The three lowest ¹D levels of C⁴⁺, with the nucleus screened at κ = 0.01

Two electrons move in continuous space around a fixed nucleus of charge 6. In atomic units,
H = p₁²/2 + p₂²/2 − 6exp(−0.01r₁)/r₁ − 6exp(−0.01r₂)/r₂ + 1/r₁₂.
The ¹D sector has L = 2, even parity and symmetry in the positions of 1 and 2. Its continuum starts at E∞, the screened 1s energy of C⁵⁺. Enclose its lowest levels E₁ ≤ E₂ ≤ E₃, relative to the binding energies Bₖ = E∞ − Eₖ, taking the bound on E₄ from a homotopy.

Bounds and the final ranges are rounded outwards (lower ends down, upper ends up), but Ritz values along the path to the nearest. Gaps, shortfalls and margins come from the printed numbers, unless stated otherwise.

The start. Dropping 1/r₁₂ leaves H(0), two electrons in −6exp(−0.01r)/r. Counting nodes in interval arithmetic gives −17.940074917 ≤ E∞ ≤ −17.940074916. Every other orbital lies above −4.5, and twice that exceeds E∞, so below E∞ one electron stays in 1s. Screening raises a level by between 0 and 0.06:
orbital | Coulomb | screened ≥ | Coulomb + 0.06
3d | −2.00000 | −1.94055 | −1.94000
4d | −1.12500 | −1.06605 | −1.06500
5d | −0.72000 | −0.66170 | −0.66000
6d | −0.50000 | −0.44249 | −0.44000
7d | −0.36735 | −0.31075 | −0.30735
8d | −0.28125 | −0.22566 | −0.22125
9d | −0.22222 | −0.16777 | −0.16222
10d | −0.18000 | −0.12678 | −0.12000
11d | −0.14876 | −0.09687 | −0.08876
12d | −0.12500 | −0.07452 | −0.06500
Adding E∞, the lowest ¹D levels of H(0) are at least −19.8807 (1s3d), −19.0062 (1s4d), −18.6018 (1s5d), −18.3826 (1s6d), −18.2509 (1s7d), −18.1658 (1s8d), −18.1079 (1s9d), −18.0669 (1s10d), −18.0370 (1s11d) and −18.0146 (1s12d).

The homotopy. H(t) = H(0) + t/r₁₂ increases with t, so a lower bound on a level holds for all later t. Each step picks a t at which level j is still under the known bound ρ on level j + 1, and bounds level j by Temple's inequality, Eⱼ ≥ ⟨H⟩ − σ²/(ρ − ⟨H⟩), for a function of 174 terms with variance σ². It starts from H(0)'s level 9, and rounds each bound down:
t | known | ⟨H(t)⟩ | σ² | new
0.505 | E₉ ≥ −18.037 | −18.03839 | 2.05e-6 | E₈ ≥ −18.0399
0.975 | E₈ ≥ −18.0399 | −18.04249 | 6.01e-6 | E₇ ≥ −18.0449
1 | E₇ ≥ −18.0449 | −18.08055 | 1.15e-5 | E₆ ≥ −18.0809
1 | E₆ ≥ −18.0809 | −18.12962 | 4.74e-4 | E₅ ≥ −18.1394
1 | E₅ ≥ −18.1394 | −18.20888 | 0.00149 | E₄ ≥ −18.2304
So the index falls from 9 to 4, and that level's Ritz value at t = 1 is −18.2303.

The lowest Ritz values along the path, in the homotopy's space of 174 terms:
t | E₁ | E₂ | E₃ | E₄ | E₅
0 | −19.8806 | −19.0061 | −18.6018 | −18.3825 | −18.2508
0.25 | −19.7173 | −18.9143 | −18.5430 | −18.3418 | −18.2210
0.5 | −19.5611 | −18.8264 | −18.4869 | −18.3029 | −18.1924
0.75 | −19.4119 | −18.7426 | −18.4332 | −18.2657 | −18.1652
1 | −19.2698 | −18.6626 | −18.3821 | −18.2303 | −18.1392

Temple and Lehmann. Take the bound on E₄ as ρ = −18.2304. No level lies between E₃ and ρ, so (H − E₃)(H + 18.2304) ≥ 0. Any ψ with ⟨H⟩ < −18.2304 and variance σ² then gives E₃ ≥ ⟨H⟩ − σ²/(−18.2304 − ⟨H⟩). Temple's bound uses the third Rayleigh–Ritz function, and Lehmann's the function that maximizes the right-hand side, among
ψ = [w₂²P(Ω) + w₁w₂P(Ω − 2) + w₁²P(Ω − 4)] exp(−6r₁ − 0.77r₂) + [w₂²P(Ω − 2) + w₁w₂P(Ω − 3)] exp(−6r₁ − 6r₂) + (1 ↔ 2),
where wⱼ = xⱼ + iyⱼ, and each P(n) is any polynomial of degree n in r₁, r₂, r₁₂ (absent for n < 0). The table gives the Ritz upper bound, that function's variance, the two lower bounds, and the gap from Lehmann to Ritz.
Ω | terms | Ritz | σ² | Temple | Lehmann | gap/B₃ | seconds
1 | 4 | −0.75 | 109 | – | – | – | 0.03
2 | 12 | −18.335 | 0.0149 | −18.48 | −18.392 | 0.13 | 0.1
3 | 29 | −18.370 | 0.0210 | −18.53 | −18.385 | 0.034 | 0.3
4 | 59 | −18.3806 | 0.00741 | −18.430 | −18.3835 | 0.0066 | 0.8
5 | 107 | −18.38202 | 8.58e-4 | −18.3877 | −18.38254 | 0.0012 | 2
6 | 177 | −18.382113 | 6.07e-5 | −18.38252 | −18.382185 | 1.6e-4 | 4
Up to Ω = 1 the Ritz value exceeds −18.2304, so no lower bound is given. Interval arithmetic certifies −18.382185 ≤ E₃ ≤ −18.382113, and the upper bound gives the scale B₃ ≈ 0.4420.

A certificate of 10 terms:
ψ = (1 − 1.8r₂ − 0.0083r₁₂ + 0.72r₂² + 0.0039r₂r₁₂ − 0.075r₂³ + 0.00013r₁r₂² − 0.0004r₂²r₁₂ − 0.00013r₁r₂r₁₂) w₂² exp(−6r₁ − 0.77r₂) + (−7.6r₂) w₂² exp(−6r₁ − 6r₂) + (1 ↔ 2)
has ⟨H⟩ ≈ −18.29077 and σ² ≈ 0.005645. Subtracting 0.005645/0.06037 gives E₃ ≥ −18.3843, which is 0.0049 B₃ short of the upper bound. Refitting without each term in turn, with unrounded coefficients, multiplies the shortfall by 1.1, 1.5, 1.0, 2.4, 1.0, 4.3, 1.0, 1.0, 1.0, 1.3.

What mattered for E₃. With the space at Ω = 5 restricted in one way at a time, the unrounded bounds lie this far from the unrounded Ritz value at Ω = 6, in units of B₃:
restriction | terms | Ritz above | Lehmann below
full space | 107 | 2.1e-4 | 9.6e-4
without exp(−6r₁ − 6r₂) | 80 | 6.3e-4 | 0.0018
no r₁₂ in P | 48 | 3.6e-4 | 0.0012
even powers of r₁₂ in P | 68 | 2.4e-4 | 0.0011
P linear in r₁₂ | 78 | 2.1e-4 | 0.0010
P quadratic in r₁₂ | 95 | 2.1e-4 | 9.7e-4
only the factor w₂² | 76 | 2.3e-4 | 0.0010

Level 2. The lower bound on E₃, rounded down, now serves as ρ = −18.383, with
ψ = [w₂²P(Ω) + w₁w₂P(Ω − 2) + w₁²P(Ω − 4)] exp(−6r₁ − 1.6r₂) + [w₂²P(Ω − 2) + w₁w₂P(Ω − 3)] exp(−6r₁ − 6r₂) + (1 ↔ 2).
Ω | terms | Ritz | σ² | Temple | Lehmann | gap/B₂ | seconds
1 | 4 | −18.53 | 0.191 | −19.9 | −19.28 | 1.0 | 0.04
2 | 12 | −18.651 | 0.0351 | −18.79 | −18.699 | 0.066 | 0.2
3 | 29 | −18.6619 | 0.00550 | −18.682 | −18.6680 | 0.0084 | 0.3
4 | 59 | −18.66259 | 4.17e-4 | −18.6641 | −18.66313 | 7.5e-4 | 0.7
5 | 107 | −18.662618 | 2.80e-5 | −18.66272 | −18.662661 | 6.0e-5 | 1
6 | 177 | −18.66261918 | 1.84e-6 | −18.6626258 | −18.6626222 | 4.2e-6 | 4
At Ω = 2, by the unrounded values, Lehmann gives up about 0.0040 in ⟨H⟩ to cut σ² from 0.0351 to 0.0134. So −18.6626222 ≤ E₂ ≤ −18.66261918, and the upper bound gives the scale B₂ ≈ 0.7225.

A certificate of 9 terms:
ψ = (1 − 0.15r₂ − 0.099r₁r₂ + 0.098r₁r₁₂ − 0.048r₂³ + 0.018r₁r₂² − 0.018r₁r₁₂²) w₂² exp(−6r₁ − 1.6r₂) + (−1.1r₂ + 0.74r₁₂) w₂² exp(−6r₁ − 6r₂) + (1 ↔ 2)
has ⟨H⟩ ≈ −18.6605 and σ² ≈ 0.00367. Subtracting 0.00367/0.2775 gives E₂ ≥ −18.674, which is 0.016 B₂ short of the upper bound. Refitted without each term in turn, the shortfall grows by factors of 9.6, 1.5, 1.6, 1.6, 51, 1.4, 1.4, 1.2, 1.7.

Where the slack in E₂ is. By quadrature, each range of the larger distance holds these shares of the Ritz function's probability and variance:
max(r₁, r₂) | probability at Ω = 5 | σ² at Ω = 2 | σ² at Ω = 5
below 0.08 | < 0.1% | 0.1% | 0.5%
0.08 to 0.6 | 0.3% | 55.3% | 56.6%
0.6 to 4 | 39.4% | 37.6% | 37.5%
4 to 10 | 60.3% | 7.0% | 4.9%
above 10 | < 0.1% | < 0.1% | 0.5%

Level 1. The lower bound on E₂, rounded down, now serves as ρ = −18.663, with
ψ = [w₂²P(Ω) + w₁w₂P(Ω − 2) + w₁²P(Ω − 4)] exp(−6r₁ − 2.8r₂) + [w₂²P(Ω − 2) + w₁w₂P(Ω − 3)] exp(−6r₁ − 6r₂) + (1 ↔ 2).
Ω | terms | Ritz | σ² | Temple | Lehmann | gap/B₁ | seconds
0 | 1 | −18.6 | 2.15 | – | – | – | 0.02
1 | 4 | −19.14 | 0.453 | −20.09 | −19.62 | 0.36 | 0.04
2 | 12 | −19.252 | 0.129 | −19.48 | −19.290 | 0.029 | 0.2
3 | 29 | −19.2680 | 0.0210 | −19.303 | −19.2713 | 0.0025 | 0.4
4 | 59 | −19.26963 | 0.00225 | −19.2734 | −19.26988 | 1.9e-4 | 0.8
5 | 107 | −19.269751 | 1.74e-4 | −19.27004 | −19.269768 | 1.3e-5 | 2
6 | 177 | −19.2697586 | 1.13e-5 | −19.269778 | −19.2697599 | 9.8e-7 | 4
Up to Ω = 0 the Ritz value exceeds −18.663, so no lower bound is given. At Ω = 2, by the unrounded values, Lehmann gives up about 0.016 in ⟨H⟩ to cut σ² from 0.129 to 0.0302. So −19.2697599 ≤ E₁ ≤ −19.2697586, and the upper bound gives the scale B₁ ≈ 1.330.

A certificate of 8 terms:
ψ = (r₂ − 0.42r₂² − 0.078r₁r₂ + 0.011r₂r₁₂ + 0.077r₁r₁₂ + 0.29r₂³) w₂² exp(−6r₁ − 2.8r₂) + (0.28 + 0.19r₁₂) w₂² exp(−6r₁ − 6r₂) + (1 ↔ 2)
has ⟨H⟩ ≈ −19.26147 and σ² ≈ 0.00950. Subtracting 0.00950/0.59847 gives E₁ ≥ −19.2774, which is 0.0057 B₁ short of the upper bound. Refitted without each term in turn, the shortfall grows by factors of 38, 4.2, 1.6, 1.2, 1.6, 12, 5.4, 1.5.

Uncertified moments of three trial functions for E₁, where a cusp is the mean logarithmic slope of ψ at contact:
function | Ritz, Ω = 2 | Lehmann, Ω = 2 | Ritz, Ω = 6
⟨r₁⟩ = ⟨r₂⟩ | 1.102 | 1.034 | 1.175
⟨r₁₂⟩ | 1.971 | 1.836 | 2.117
⟨1/r₁₂⟩ | 0.5824 | 0.6252 | 0.5548
cusp in r₁ (Kato's value: −6) | −5.996 | −5.998 | −6.000

What the starting level buys:
start at t = 0 | steps in t | E₄ ≥ | margin over E₃'s upper bound, in B₃
E₄ ≥ −18.3826 | none | −18.3826 | too low
E₅ ≥ −18.2509 | 0.825 | −18.2594 | 0.28
E₆ ≥ −18.1658 | 0.715, 1 | −18.2307 | 0.34
E₇ ≥ −18.1079 | 0.63, 1, 1 | −18.2305 | 0.34
E₈ ≥ −18.0669 | 0.56, 1, 1, 1 | −18.2305 | 0.34
E₉ ≥ −18.037 | 0.505, 0.975, 1, 1, 1 | −18.2304 | 0.34
E₁₀ ≥ −18.0146 | 0.455, 0.88, 1, 1, 1, 1 | −18.2304 | 0.34

What follows. One unit of energy is about 27.211 eV, and the approximate values come from the lower ends. The last 2 columns show how far each lower bound falls short of the best upper one, divided by that level's scale.
k | Bₖ | ≈ Bₖ in eV | H(0) | Lehmann
1 | 1.3296836 to 1.3296850 | 36.2 | 0.46 | 9.8e-7
2 | 0.72254426 to 0.72254729 | 19.7 | 0.48 | 4.2e-6
3 | 0.442038 to 0.442111 | 12.0 | 0.50 | 1.6e-4
The fourth ¹D level is bound by at most 0.30.